A trion with unlike holes: a moment bootstrap for the energy, and which identities to add

Particles 1, 2 and 3 move with masses 1, 1.25 and 1 and charges 1, 1 and −1, and their centre of mass is at rest. The distances of 1 and 2 from 3 are a and b, and from each other u. Throughout, ∇² stands for Σ∇ᵢ²/mᵢ and ∇f·∇g for Σ∇ᵢf·∇ᵢg/mᵢ, summed over the moving particles. E is the ground-state energy. In units with ħ = 1, in which the Coulomb energy of unit charges at unit distance is 1,
  H = −∇²/2 + V, with V = −1/a − 1/b + 1/u.
A large variational calculation gives E ≈ −0.28069 (computed), and the continuum starts at −5/18. The task is to prove a lower bound without a basis set.

The configurations are |a − b| ≤ u ≤ a + b. The cosines of the triangle's angles at 1, 2 and 3 are c₁ = (a² + u² − b²)/(2au), c₂ = (b² + u² − a²)/(2bu) and c = (a² + b² − u²)/(2ab). The lowest state is unique and has no nodes, so it is a function of a, b and u. With Δ = ∇²,
  |∇a|² = 2, |∇b|² = 9/5, |∇u|² = 9/5, ∇a·∇b = c, ∇a·∇u = c₁, ∇b·∇u = 4c₂/5, Δa = 4/a, Δb = 18/(5b), Δu = 18/(5u).

Let ψ be the lowest state, ⟨X⟩ the mean of X with weight |ψ|², and g = ∇ ln ψ. For any function f, ⟨f(H − E)⟩ = 0, which after integrating by parts reads
  ⟨f|g|²/2 + f(V − E) − Δf/4⟩ = 0.
For any vector field Y, integrating by parts gives
  ⟨Y·g + div Y/2⟩ = 0,
where div(h∇v) = ∇h·∇v + hΔv. Here Y and ∇f must stay bounded near the charges, have no jumps, and grow at most like a power, so that no boundary term is left. The bootstrap keeps a few of these identities, forgets that they come from a wave function, and allows any probability distribution of the configuration and of g that satisfies them. The bound is the lowest energy of any allowed distribution. An identity that this distribution already satisfies can't improve it alone. One that it violates may not either, if other distributions tie with it. To prove a bound, add the identities with multipliers, so that f and Y become sums, and κ multiplies the virial theorem, ⟨|g|²/2 − V′/2⟩ = 0, where V′ is the derivative of V with respect to a dilation, which multiplies each term by its degree in length. Completing the square in g gives
  ⟨f(V − E) − κV′/2 − Δf/4 + div Y/2 − |Y|²/(2(f + κ))⟩ ≤ 0, provided that f ≥ 0 and f + κ ≥ 0.
So if the function in these brackets is nowhere negative with E₀ in place of E, then (E − E₀)⟨f⟩ ≥ 0, and E ≥ E₀. “Proved” means that this was verified rigorously for all configurations by Bernstein subdivision. Proved bounds are rounded down, and the gaps and their percentages come from the bounds and E as printed. Limits are for ε → 0⁺, and a vanishing probability can still add to a mean that is large there. The distributions are rounded, so they meet even the kept identities only to within about 3% of their terms.

Each round scans a list of 28 simple identities for single additions, taking each f with its matching Y. It also looks for groups, by adding all the identities up to some degree and, if they gain, dropping the least useful in turn. It sets aside additions that gain too little, are numerically doubtful, or would bring more than 8 new identities or 20 in all. Of the rest it keeps the one with the largest estimate of ln(old gap/new gap)/(n + 1), even if another has a better bound. Here n is the number of identities added, and the gap is to the computed E. Any other additions shown are picked afterwards, and only if their bounds are worse and don't nearly tie. The tests on the distributions also come afterwards, and play no part in the choice.

Start with (1), (2) and (3):
  (1) f = 1: ⟨|g|²⟩/2 − ⟨1/a⟩ − ⟨1/b⟩ + ⟨1/u⟩ − E = 0.
  (2) Y = ∇a: ⟨∇a·g⟩ + 2⟨1/a⟩ = 0.
  (3) Y = ∇b: ⟨∇b·g⟩ + 9⟨1/b⟩/5 = 0.
With f = 1 and Y = 0.5∇a + 0.56∇b, E ≥ −0.82 is proved, which leaves a gap of 0.54 to the computed E.
The allowed distribution with the lowest energy is about this one (computed), which no wave function has:
  probability 1 at a = 1/ε + 5, b = 5, u = 1/ε (particle 1 far away, in line on the same side of 3), with g = −0.5∇a − 0.56∇b
  probability 0.78ε at a = ε, b = 5 + ε, u = 5 (particle 1 at 3, in line on the same side of 3), with g = −0.5∇a − 0.56∇b
  probability 0.63ε at a = 5 + ε, b = ε, u = 5 (particle 2 at 3, in line on the same side of 3), with g = −0.5∇a − 0.56∇b

Round 1. Some of the candidate identities, tested on this distribution with E = −0.82:
  (4) f = u: ⟨u|g|²⟩/2 − 9⟨1/u⟩/10 + 1 − ⟨u/a⟩ − ⟨u/b⟩ − E⟨u⟩ = 0.
    Here the left side tends to +∞.
  (5) Y = u∇b: ⟨u∇b·g⟩ + 9⟨u/b⟩/5 + 2⟨c₂⟩/5 = 0.
    Here the left side tends to −∞.
  (6) Y = b∇a: ⟨b∇a·g⟩ + 2⟨b/a⟩ + ⟨c⟩/2 = 0.
    Here the left side is −7.80 + 7.80 + 0.50 ≈ 0.50.
  (7) f = a: ⟨a|g|²⟩/2 − ⟨1/a⟩ − 1 − ⟨a/b⟩ + ⟨a/u⟩ − E⟨a⟩ = 0.
    Here the left side tends to +∞.
  (8) Y = a∇b: ⟨a∇b·g⟩ + 9⟨a/b⟩/5 + ⟨c⟩/2 = 0.
    Here the left side tends to −∞.
  (9) Y = ∇u: ⟨∇u·g⟩ + 9⟨1/u⟩/5 = 0.
    Here the left side is −0.0520 + 0 ≈ −0.0520.
  (10) Y = b∇b: ⟨b∇b·g⟩ + 27/10 = 0.
    Here the left side is −7.54 + 2.70 ≈ −4.84.
  (11) The virial theorem, from ⟨[H, G]⟩ = 0 for the generator G of dilations: ⟨|g|²⟩/2 − ⟨1/a⟩/2 − ⟨1/b⟩/2 + ⟨1/u⟩/2 = 0.
    Here the left side is 0.812 − 0.390 − 0.415 + 0 ≈ 0.007.
  (12) Y = a∇a: ⟨a∇a·g⟩ + 3 = 0.
    Here the left side tends to −∞.
  (13) Y = u∇a: ⟨u∇a·g⟩ + 2⟨u/a⟩ + ⟨c₁⟩/2 = 0.
    Here the left side tends to −∞.
Adding identities to those kept so far would give (computed):
  (9): no gain (meaning under about 1% of what is left to gain)
  (11): no gain
  (7), (8) and (12): no gain
  (4), (5) and (13): no gain
  (4), (5), (6), (7), (8) and (10): E ≥ −0.35
Keep (4), (5), (6), (7), (8) and (10). Leaving one of them out would give, for example (computed):
  (4), (5), (6), (7) and (8) alone: E ≥ −0.54
  (4), (5), (6), (7) and (10) alone: E ≥ −0.47
With f = 1 + 0.35a + 0.3u and Y = (0.77 + 0.165b)∇a + (0.56 + 0.24a − 0.17b + 0.16u)∇b, E ≥ −0.357 is proved, which leaves a gap of 0.076.
The allowed distribution with the lowest energy is about this one (computed), which no wave function has:
  probability 0.65 at a = 1.34, b = 3.97, u = 3.93 (79° apart as seen from 3), with g = −0.538∇a − 0.316∇b
  probability 0.35 at a = 5.55, b = 1.22, u = 4.33 (in line on the same side of 3), with g = −0.229∇a − 0.561∇b
  probability 0.62ε² at a = 1/ε², b = 1/ε² + 1/ε, u = 1/ε (both far away, in line on the same side of 3), with g = −0.471∇a − 0.2∇b
  probability 0.13ε² at a = 1/ε, b = 1/ε², u = 1/ε² + 1/ε (both far away, in line on opposite sides of 3), with g = −0.55∇a + 0.033∇b
  probability 0.032ε² at a = ε + ε², b = ε², u = ε (both at 3, in line on the same side of 3), with g = −0.77∇a − 0.56∇b

Round 2. Some of the candidate identities, tested on this distribution with E = −0.357:
  (13) as above.
    Here the left side is −4.60 + 4.36 + 0.22 ≈ −0.02.
  (12) as above.
    Here the left side is −3.68 + 3.00 ≈ −0.68.
  (14) Y = a∇u: ⟨a∇u·g⟩ + 9⟨a/u⟩/5 + ⟨c₁⟩/2 = 0.
    Here the left side is 0.35 + 1.21 + 0.22 ≈ 1.78.
  (11) as above.
    Here the left side is 0.431 − 0.274 − 0.241 + 0.123 ≈ 0.039.
Adding identities to those kept so far would give (computed):
  (12), (13) and (14): E ≥ −0.328
  (14): E ≥ −0.343
  (11): E ≥ −0.352
Keep (12), (13) and (14). Leaving one of them out would give, for example (computed):
  (13) and (14) alone: E ≥ −0.337
  (12) and (13) alone: E ≥ −0.338
With f = 1 + 0.16a + 0.53u and Y = (0.65 − 0.1a + 0.14b + 0.15u)∇a + (0.57 + 0.22a − 0.18b + 0.18u)∇b + 0.06a∇u, E ≥ −0.33 is proved, which leaves a gap of 0.049.

Round 3. Some of the candidate identities:
  (15) f = b: ⟨b|g|²⟩/2 − 9⟨1/b⟩/10 − 1 − ⟨b/a⟩ + ⟨b/u⟩ − E⟨b⟩ = 0.
  (16) f = b²: ⟨b²|g|²⟩/2 − 27/10 − ⟨b²/a⟩ + ⟨b²/u⟩ − ⟨b⟩ − E⟨b²⟩ = 0.
  (17) Y = b²∇a: ⟨b²∇a·g⟩ + 2⟨b²/a⟩ + ⟨bc⟩ = 0.
  (18) Y = b∇u: ⟨b∇u·g⟩ + 9⟨b/u⟩/5 + 2⟨c₂⟩/5 = 0.
  (19) f = au: ⟨au|g|²⟩/2 − 9⟨a/u⟩/10 − ⟨u/a⟩ + ⟨a⟩ − ⟨au/b⟩ − ⟨u⟩ − ⟨c₁⟩/2 − E⟨au⟩ = 0.
  (20) Y = au∇a: ⟨au∇a·g⟩ + 3⟨u⟩ + ⟨ac₁⟩/2 = 0.
  (21) Y = au∇b: ⟨au∇b·g⟩ + 9⟨au/b⟩/5 + 2⟨ac₂⟩/5 + ⟨uc⟩/2 = 0.
  (22) f = bu: ⟨bu|g|²⟩/2 − 9⟨b/u⟩/10 − 9⟨u/b⟩/10 − ⟨bu/a⟩ + ⟨b⟩ − ⟨u⟩ − 2⟨c₂⟩/5 − E⟨bu⟩ = 0.
  (23) Y = bu∇a: ⟨bu∇a·g⟩ + 2⟨bu/a⟩ + ⟨bc₁⟩/2 + ⟨uc⟩/2 = 0.
  (24) Y = bu∇b: ⟨bu∇b·g⟩ + 27⟨u⟩/10 + 2⟨bc₂⟩/5 = 0.
Adding identities to those kept so far would give (computed):
  (15): E ≥ −0.327
  (11): E ≥ −0.326
  (9), (16), (17) and (18): E ≥ −0.312
  (19), (20) and (21): E ≥ −0.321
  (22), (23) and (24): E ≥ −0.323
Keep (9), (16), (17) and (18). Leaving one of them out would give, for example (computed):
  (9), (16) and (17) alone: E ≥ −0.315
  (16), (17) and (18) alone: E ≥ −0.313
With f = 1 + 0.17a + 0.64u + 0.04b² and Y = (0.65 − 0.1a + 0.21b + 0.12u + 0.02b²)∇a + (0.59 + 0.23a − 0.07b + 0.22u)∇b + (−0.2 + 0.07a + 0.1b)∇u, E ≥ −0.314 is proved, which leaves a gap of 0.033.
One more round was tried, but did not end in a better proved bound.

With 16 identities, the gap is 6.2% of the first one.